Weighted clusters for the spin-1/2 Heisenberg model in a field on a modulated square lattice, J = (1, 0.5, 1, 0.3), h = 2

Spins 1/2 sit on an infinite square lattice with a periodic pattern of couplings. Its 2D cell has seven sites (A1, A2, B1, B2, C1, C2, D), and B2(1,0) is B2 shifted by (1,0) cells. Each cell's 14 bonds form four symmetry classes:
class 1, J₁ = 1: A1–B2, A1–B2(1,0), A2–B1, A2–B1(1,0) (making chains)
class 2, J₂ = 0.5: A1–C1, A1–C1(1,0), A2–C2, A2–C2(−1,0) (making chains)
class 3, J₃ = 1: C1–C2, C1–C2(−1,0) (making chains)
class 4, J₄ = 0.3: B1–D, B1–D(−1,0), B2–D(0,−1), B2–D(1,−1) (making one-dimensional strands)
H = Σ J Sᵢ·Sⱼ − h Σ Sᶻᵢ counts each bond once, with h = 2 and ħ = 1. Bound the ground-state energy per site, e.

Bounds are rounded outwards (lower ones down, upper ones up), and the levels in the term-by-term sum down. Unless stated otherwise, gaps and percentages come from the printed numbers.

Let c₁, c₂, c₃, c₄ be the means of ⟨S·S⟩ over each class and m(A), m(B), m(C), m(D) those of ⟨Sᶻ⟩ over each letter's sites. Then e = (4/7)c₁ + (2/7)c₂ + (2/7)c₃ + (6/35)c₄ − (4/7)m(A) − (4/7)m(B) − (4/7)m(C) − (2/7)m(D). Let each bond take the field (2/3)|J| from an A site, (10/13)|J| from a B site, (2/3)|J| from a C site and (5/3)|J| from a D site. One bond splits by its total Sᶻ, with levels −0.25 ± √(0.5² + (2/39)²), −73/156, 151/156 in class 1; −0.375, 0.125, −5/24, 11/24 in class 2; −0.75, 0.25, −5/12, 11/12 in class 3; −0.075 ± √(0.15² + (7/52)²), −151/520, 229/520 in class 4. Term by term, e ≥ −(4/7) × 0.7527 − (4/7) × 0.375 − (2/7) × 0.75 − (4/7) × 0.2904 > −1.0247.

Any state bounds e from above. These repeat a unit along the given cell vectors, perhaps with commuting or disjoint gates on top, so that interval arithmetic can evaluate them on the infinite lattice.
optimized unit | repeated by | e ≤
14 unentangled spins | (1,0) (1,−2) | −0.7247
seven spins with 14 commuting gates exp(−iθSᶻSᶻ), one a bond, in local axes | (1,0) (0,1) | −0.7487
two 14-site clusters | (2,0) (0,2) | −0.7513
two 14-site clusters joined by six 4-site and one 3-site gate | (2,0) (0,2) | −0.7617

For Anderson's cluster bound, spread one cell's total couplings, 4 for c₁, 2 for c₂, 2 for c₃, 1.2 for c₄, −4 for m(A), −4 for m(B), −4 for m(C) and −2 for m(D), over the matching terms in a cluster, to make an operator W. Averaged over its symmetry copies, ⟨W⟩ = 7e in the ground state, so e ≥ λ/7 for its lowest eigenvalue λ. The weights can be tuned, and other terms added with weights that cancel over equivalent places, since neither changes that average. These are five of 38 clusters tried with tuned weights, each the best trade-off of bound and simplicity in its size range, except IV, picked as a weaker contrast:
I, A1 with its four neighbours and four further sites: A1, B2, B2(1,0), D(1,−1), C1, C1(1,0), C2, A1(1,0), A1(−1,0)
II, A1 with its four neighbours and six further sites: A1, B2, B2(1,0), D(1,−1), C1, C1(1,0), C2, A1(1,0), A1(−1,0), C2(1,0), C2(−1,0)
III, B1 with its four neighbours and seven further sites: B1, A2, A2(−1,0), C2(−1,0), D, D(−1,0), B1(1,0), B1(−1,0), C2, C2(−2,0), C1, C1(−1,0)
IV, a square with six of its eight neighbours and two further sites: A1, B2, D(1,−1), B2(1,0), B1(1,−1), B1(2,−1), A2(1,−1), C1, C1(1,0), C2, A1(1,0), A1(−1,0)
V, a square with its eight neighbours and two further sites: A1, B2, A1(−1,0), C1, B2(1,0), B2(−1,0), D(0,−1), D(1,−1), C1(1,0), C1(−1,0), C2, C2(−1,0), A1(1,0), A1(−2,0)

The table has certified lower bounds on e, with the number of free weights in brackets. The gap is from a row's best bound to the best trial state's energy, relative to that energy's magnitude, 0.7617.
cluster | sites | bonds by class | equal weights | tuned weights | added pair terms | added three-site terms | gap | seconds
I | 9 | 4+4+2+2 | −0.8208 | −0.7943 (4) | −0.7941 (8) | −0.7941 (14) | 4.3% | 0.4
II | 11 | 4+4+4+2 | −0.8430 | −0.7814 (6) | −0.7784 (20) | −0.7777 (63) | 2.1% | 2
III | 12 | 4+4+4+4 | −0.8207 | −0.7816 (7) | −0.7787 (25) | −0.7775 (94) | 2.1% | 6
IV | 12 | 6+4+2+4 | −0.8217 | −0.7921 (8) | −0.7917 (24) | −0.7917 (79) | 3.9% | 4
V | 14 | 6+6+4+4 | −0.8051 | −0.7791 (10) | −0.7763 (42) | not run | 1.9% | 23
On V, tuned weights close 60% of the gap from −0.8051 and added pair terms 6.5%. The 11 sites of II beat the 12 of IV by 0.014.

Number the sites of II from 1 to 11. Each row's terms share its weight evenly.
for | terms | equal weight | mean in a ground state of that W | tuned weight
c₁ | 1–2, 1–3 | 2 | −0.191 | 2.63
c₁ | 2–9, 3–8 | 2 | 0.052 | 1.37
c₂ | 1–5, 1–6 | 1 | −0.352 | 1.56
c₂ | 5–9, 6–8 | 1 | −0.239 | 0.44
c₃ | 5–7, 6–7 | 1 | −0.275 | 1.15
c₃ | 5–11, 6–10 | 1 | −0.134 | 0.85
c₄ | 2–4, 3–4 | 1.2 | 0.150 | 1.2
m(A) | 1 | −4/3 | 0.122 | −2.88
m(A) | 8, 9 | −8/3 | 0.407 | −1.12
m(B) | 2, 3 | −4 | 0.382 | −4
m(C) | 5, 6 | −1.6 | 0.010 | −2.67
m(C) | 7 | −0.8 | 0.355 | −0.8
m(C) | 10, 11 | −1.6 | 0.468 | −0.53
m(D) | 4 | −2 | 0.489 | −2
Equal weights let m(C) be 0.010 on site 5 but 0.468 on the equivalent site 10. Tuning gives these two terms the weights −1.3 and −0.27, and both means become 0.264 in a mixture of the tuned W's lowest states. For total Sᶻ = 1/2, 3/2, 5/2, 7/2, 9/2, W's lowest levels are −5.1152, −5.3625, −5.4695, −5.4689, −5.2996, and no other sector goes below the least of them. With these rounded weights, interval Cholesky factorization proves W ≥ −5.4696, so e ≥ −0.7814.

That optimum still tells apart operators that the lattice makes equivalent. Added terms equalize the sets (a), (b) and (c) in turn, each the best of up to four tried, using three of the 14 further free weights.
set | added terms | mean just before its turn | weight
(a) | SˣSˣ + SʸSʸ on 5–6 | 0.167 | −0.42
(a) | SˣSˣ + SʸSʸ on 7–10, 7–11 | 0.190 | 0.42
(b) | SˣSˣ + SʸSʸ on 1–10, 1–11 | 0.146 | −0.35
(b) | SˣSˣ + SʸSʸ on 7–8, 7–9 | 0.192 | 0.35
(c) | SˣSˣ + SʸSʸ on 1–7 | 0.154 | −0.27
(c) | SˣSˣ + SʸSʸ on 8–10, 9–11 | 0.198 | 0.27
The 14 earlier weights are now 2.78, 1.22, 1.39, 0.61, 0.85, 1.15, 1.2, −3.01, −0.99, −4, −3, −0.37, −0.63, −2. With this rounding, W ≥ −5.4524, so e ≥ −0.7790, a gain of 0.0024. With unrounded weights, the three steps bring 29%, 37% and 34% of the gain. The table's −0.7784 comes from a separate certificate, with all 20 free weights tuned to seven decimals.

The best lower bound is the table's entry for V with added pair terms, whose certificate isn't printed. So −0.7763 ≤ e ≤ −0.7617, which is 0.0370 to 0.0516 below the unentangled state's −0.7247. Diagonalizing 14 sites with periods (2,0) (1,−1) gives an uncertified −0.7780, which the lower bound rules out for the infinite lattice.
uncertified mean | optimum of cluster V | best trial state | difference × coefficient in e
c₁ | −0.1901 | −0.1551 | 0.0200
c₂ | −0.1657 | −0.1252 | 0.0116
c₃ | −0.1950 | −0.1567 | 0.0109
c₄ | 0.0810 | 0.1080 | 0.0046
m(A) | 0.2202 | 0.2417 | −0.0123
m(B) | 0.2988 | 0.3145 | −0.0090
m(C) | 0.2536 | 0.2711 | −0.0100
m(D) | 0.4795 | 0.4842 | −0.0013
The last column adds up to 0.0145, which differs from cluster V's gap of 0.0146 owing to rounding.

Retuning cluster II, without added terms, at other values of h gives these bounds, beside some of its uncertified means:
h | e ≥ | m(A) | m(B) | m(C) | m(D)
0.5 | −0.5148 | 0.11 | −0.04 | 0.04 | 0.28
1 | −0.5702 | 0.12 | 0.08 | 0.12 | 0.40
1.5 | −0.6567 | 0.15 | 0.20 | 0.19 | 0.46
2.5 | −0.9497 | 0.37 | 0.42 | 0.35 | 0.49
3 | −1.1715 | 0.50 | 0.50 | 0.50 | 0.50
4 | −1.6715 | 0.50 | 0.50 | 0.50 | 0.50
Used as a trial state at another h, the original ground state has energy e + (−(2/7)m(A) − (2/7)m(B) − (2/7)m(C) − (1/7)m(D))(h − 2), which can't be below that row's bound. Since e ≤ −0.7617, h = 2.5 gives (2/7)m(A) + (2/7)m(B) + (2/7)m(C) + (1/7)m(D) ≤ (−0.9497 + 0.7617)/(−0.5) ≤ 0.376 and h = 1.5 gives (2/7)m(A) + (2/7)m(B) + (2/7)m(C) + (1/7)m(D) ≥ (−0.6567 + 0.7617)/0.5 ≥ 0.210.